Sobolev-type inequalities for a linear-plus-cubic potential in three dimensions

(a) A particle in three dimensions has H = −∇² + V with V = r³/4 + r (ħ²/2m = 1). E₀ is its lowest energy with angular momentum ℓ = 1. Bound E₀ from below by integrals over the classically allowed region.
(b) As in (a), with V = r³/2 + r.
(c) As in (a), with V = 4r³ + r.

Bounds are rounded outwards (lower ones down, upper ones up), and integrals are rounded up. Gaps and percentages come from the rounded numbers as printed.

(a) Writing ψ = rYf(r), with Y a spherical harmonic, makes f a radial function in 5 dimensions, with ∇²f = f″ + 4f′/r and weight r⁴.

On the line, a well −v binds with energy at most κ², where κ^(2p − 1) = Cₚ∫vᵖ, C₁ = 1/2, C₂ = 3/16 and C₃ = 5/36 (Keller's sharp form of Sobolev's inequality). In the variable ln r, H ≥ μ says that the well r²(μ − V) binds with κ ≤ 3/2. V increases, so for μ = V(R) it is enough that Cₚ∫r^(2p − 1)(μ − V)ᵖ dr over (0, R) is at most (3/2)^(2p − 1).

With r = Rs, μ − V = a(1 − s³) + b(1 − s), where a = R³/4 and b = R. Let Iₚ = ∫r^(2p − 1)(μ − V)ᵖ over (0, R).

I₁ = R²(3a/10 + b/6) = 3R⁵/40 + R³/6. At R = 1.85, with each term rounded up, that is at most 1.626 + 1.056 = 2.682, within the allowed 3, so E₀ ≥ (1/4)·1.85³ + 1.85 > 3.432.

I₂ = R⁴(9a²/140 + 9ab/140 + b²/60) = 9R¹⁰/2240 + 9R⁸/560 + R⁶/60. At R = 2.15, with each term rounded up, that is at most 8.48 + 7.34 + 1.65 = 17.47, within the allowed 18, so E₀ ≥ (1/4)·2.15³ + 2.15 > 4.634.

I₃ = R⁶(a³/60 + 131a²b/5460 + 109ab²/9240 + b³/504) = R¹⁵/3840 + 131R¹³/87360 + 109R¹¹/36960 + R⁹/504. At R = 2.1, with each term rounded up, that is at most 17.75 + 23.17 + 10.34 + 1.58 = 52.84, within the allowed 2187/40, so E₀ ≥ (1/4)·2.1³ + 2.1 = 17661/4000 > 4.415.

Upper bound. The mean energy of any trial state is at least E₀. The state f = e^(−a²r²/2) has ⟨rⁿ⁺²⟩/⟨rⁿ⟩ = (n + 5)/(2a²) and ⟨r⟩ = 8/(3√π·a), and kinetic energy 5a²/2. So ⟨H⟩ = 5a²/2 + 2/(√π·a³) + 8/(3√π·a), which has a minimum near a = 0.995, and a = 1 gives E₀ ≤ 5/2 + 2/√π + 8/(3√π) = 5/2 + 14/(3√π) < 5.133.

So 4.634 ≤ E₀ ≤ 5.133, a gap of 9.7% of the height above the bottom of the well. Numerically (uncertified) E₀ ≈ 5.1310. On the same scale the lower bounds 3.432, 4.634 and 4.415 miss it by 33%, 9.7% and 14%, and the upper by 0.039%.

(b) With r = Rs, μ − V = a(1 − s³) + b(1 − s), where a = R³/2 and b = R.

I₁ = R²(3a/10 + b/6) = 3R⁵/20 + R³/6. At R = 1.7, with each term rounded up, that is at most 2.13 + 0.819 = 2.949, within the allowed 3, so E₀ ≥ (1/2)·1.7³ + 1.7 = 8313/2000 = 4.1565.

I₂ = R⁴(9a²/140 + 9ab/140 + b²/60) = 9R¹⁰/560 + 9R⁸/280 + R⁶/60. At R = 1.92, with each term rounded up, that is at most 10.95 + 5.94 + 0.84 = 17.73, within the allowed 18, so E₀ ≥ (1/2)·1.92³ + 1.92 = 85296/15625 > 5.4589.

I₃ = R⁶(a³/60 + 131a²b/5460 + 109ab²/9240 + b³/504) = R¹⁵/480 + 131R¹³/21840 + 109R¹¹/18480 + R⁹/504. At R = 1.87, with each term rounded up, that is at most 24.92 + 20.51 + 5.77 + 0.56 = 51.76, within the allowed 2187/40, so E₀ ≥ (1/2)·1.87³ + 1.87 > 5.1396.

Upper bound. The state f = e^(−a²r²/2) has ⟨rⁿ⁺²⟩/⟨rⁿ⟩ = (n + 5)/(2a²) and ⟨r⟩ = 8/(3√π·a), and kinetic energy 5a²/2. So ⟨H⟩ = 5a²/2 + 4/(√π·a³) + 8/(3√π·a), which has a minimum near a = 1.12, and a = 9/8 gives E₀ ≤ 405/128 + 2048/(729√π) + 64/(27√π) < 6.0864.

So 5.4589 ≤ E₀ ≤ 6.0864, a gap of 10% of the height above the bottom of the well. Numerically (uncertified) E₀ ≈ 6.08136. On the same scale the lower bounds 4.1565, 5.4589 and 5.1396 miss it by 32%, 10% and 15%, and the upper by 0.083%.

(c) With r = Rs, μ − V = a(1 − s³) + b(1 − s), where a = 4R³ and b = R.

I₁ = R²(3a/10 + b/6) = 6R⁵/5 + R³/6. At R = 1.15, with each term rounded up, that is at most 2.414 + 0.254 = 2.668, within the allowed 3, so E₀ ≥ 4·1.15³ + 1.15 = 14467/2000 > 7.233.

I₂ = R⁴(9a²/140 + 9ab/140 + b²/60) = 36R¹⁰/35 + 9R⁸/35 + R⁶/60. At R = 1.31, with each term rounded up, that is at most 15.31 + 2.24 + 0.09 = 17.64, within the allowed 18, so E₀ ≥ 4·1.31³ + 1.31 > 10.302.

I₃ = R⁶(a³/60 + 131a²b/5460 + 109ab²/9240 + b³/504) = 16R¹⁵/15 + 524R¹³/1365 + 109R¹¹/2310 + R⁹/504. At R = 1.28, with each term rounded up, that is at most 43.27 + 9.51 + 0.72 + 0.02 = 53.52, within the allowed 2187/40, so E₀ ≥ 4·1.28³ + 1.28 > 9.668.

Upper bound. The state f = e^(−a²r²/2) has ⟨rⁿ⁺²⟩/⟨rⁿ⟩ = (n + 5)/(2a²) and ⟨r⟩ = 8/(3√π·a), and kinetic energy 5a²/2. So ⟨H⟩ = 5a²/2 + 32/(√π·a³) + 8/(3√π·a), which has a minimum near a = 1.63, and a = 5/3 gives E₀ ≤ 125/18 + 864/(125√π) + 8/(5√π) < 11.747.

So 10.302 ≤ E₀ ≤ 11.747, a gap of 12% of the height above the bottom of the well. Numerically (uncertified) E₀ ≈ 11.7141. On the same scale the lower bounds 7.233, 10.302 and 9.668 miss it by 38%, 12% and 17%, and the upper by 0.28%.